Is Seidl's plan optimal for three particles with a Lorentzian repulsion?

On a continuous line, the unit cells from x = 0 to 8 have constant densities ρ = A 0.6, B 0.3, C 0.1, D 0.3, E 0.6, F 0.6, G 0.3, H 0.2. Pairs at distance d repel with w = 9/(d² + 9). V is the least mean repulsion of any plan, a joint distribution of the 3 positions with density ρ.

Bounds on V are rounded outwards (lower ones down, upper ones up), and percentages come from the printed numbers. Numbers after “at least” are rounded down, and those after “within” up, as is the constant κ.

With ∫xρ = 11.5 and ∫x²ρ = 59.600, the mean d² of a pair is at most (59.600 − 132.25/3) ≈ 15.52, which would need a fixed centre of mass. As w is falling and convex in d², V ≥ 1.101.

The running totals of ρ are 0.6, 0.9, 1, 1.3, 1.9, 2.5, 2.8, 3. Seidl's plan puts particles where they reach t, t + 1 and t + 2, for t uniform in (0, 1), moving linearly through
t | positions | repulsion, at the unrounded positions
0 | 0, 3, 5.17 | 1.409
0.3 | 0.5, 4, 5.67 | 1.440
0.5 | 0.83, 4.33, 6 | 1.440
0.6 | 1, 4.5, 6.33 | 1.392
0.8 | 1.67, 4.83, 7 | 1.371
0.9 | 2, 5, 7.5 | 1.319
1 | 3, 5.17, 8 | 1.450
Integrating over t gives V ≤ 1.405123. The plan would be optimal if w were convex in d, but w is concave below d ≈ 1.73. The tangent at d = 3 stays under w down to 0, and using it on that stretch makes w convex and gives V ≥ 1.376706. The two differ because neighbours come within 1.67.

A plan on cell centres becomes a continuous one, with the same distances, when all particles slide together across their cells. This one gives V ≤ 1.424:
probability | cells | d | repulsion, rounded
0.3 | ADF | 3, 5, 2 | 0.500 + 0.265 + 0.692 = 1.457
0.1 | AEF | 4, 5, 1 | 0.360 + 0.265 + 0.900 = 1.525
0.2 | AEG | 4, 6, 2 | 0.360 + 0.200 + 0.692 = 1.252
0.1 | BEG | 3, 5, 2 | 0.500 + 0.265 + 0.692 = 1.457
0.1 | BEH | 3, 6, 3 | 0.500 + 0.200 + 0.500 = 1.200
0.1 | BFF | 4, 4, 0 | 0.360 + 0.360 + 1.000 = 1.720
0.1 | CEH | 2, 5, 3 | 0.692 + 0.265 + 0.500 = 1.457

For a lower bound, take any plan and round each coordinate up or down at random, independently and without bias, to a mesh of spacing h. That adds a variance of h²/6 on average, so if w″ ≤ κ the repulsion rises by at most κh²/6 for each pair, or κh²/2 in all. Here w″ peaks at d² = 9, and κ = 0.0556 suffices. Whatever the plan, each cell's weight goes equally to its ends, giving node occupations m. So for any potential u on the nodes, the rounded plan costs at least the mesh bound, Σmu + min(repulsion − Σu), minimized over all their configurations. For h = 1, with an optimal u rounded:
x = 0, 1, 2, 3, 4, 5, 6, 7, 8: m = 0.3, 0.45, 0.2, 0.2, 0.45, 0.6, 0.45, 0.25, 0.1; u = 0, 0.205, 0.456, 0.713, 0.765, 0.771, 0.514, 0.257, 0
Rounded down, Σmu is 1.4284 and the minimum is −0.027, with particles at 0, 3 and 6.

Finer meshes, with upper bounds from sliding plans across cells of side h (the best of which stands for V in gap/V), give
h | nodes | mesh bound | κh²/2, rounded up | V ≥ | V ≤ | gap/V | time
1 | 9 | 1.401 | 0.028 | 1.373 | 1.424 | 3.6% | 0.02 s
1/2 | 17 | 1.4004 | 0.0070 | 1.3934 | 1.4071 | 0.98% | 0.01 s
1/4 | 33 | 1.4011 | 0.0018 | 1.3993 | 1.4029 | 0.26% | 0.02 s
1/8 | 65 | 1.40133 | 0.00044 | 1.40089 | 1.40167 | 0.056% | 0.06 s
1/16 | 129 | 1.401352 | 0.000109 | 1.401243 | 1.401452 | 0.015% | 0.3 s
1/32 | 257 | 1.401359 | 0.000028 | 1.401331 | 1.401385 | 0.0039% | 2 s

In the finest mesh plan, particles can coincide, and the centre of mass has variance 0.41, against 0.48 in Seidl's. A particle's mean distance to its nearest neighbour, by its cell, is (uncertified)
cell | A | B | C | D | E | F | G | H
Seidl's plan | 3.38 | 3.25 | 2.58 | 1.92 | 1.90 | 1.93 | 1.92 | 2.50
mesh plan | 3.47 | 3.11 | 2.42 | 2.10 | 2.12 | 1.43 | 2.10 | 2.68

The best of these bounds are 1.401331 ≤ V ≤ 1.401385, so Seidl's plan is too high by at least 0.26%. Changing the range in w = s/(d² + s), and taking the better of the mesh h = 1/16 and the bounds from Seidl's plan:
s | V ≥ | V ≤ | Seidl's plan | which is
1 | 0.3337 | 0.3338 | 0.3338 | optimal, as the tangent at d = 1 leaves w unchanged at all its distances
4 | 0.91385 | 0.91409 | 0.91409 | within 0.027%, but not proved optimal
25 | 2.0193 | 2.0195 | 2.0416 | too high by at least 1.0%
81 | 2.5582 | 2.5583 | 2.5833 | too high by at least 0.97%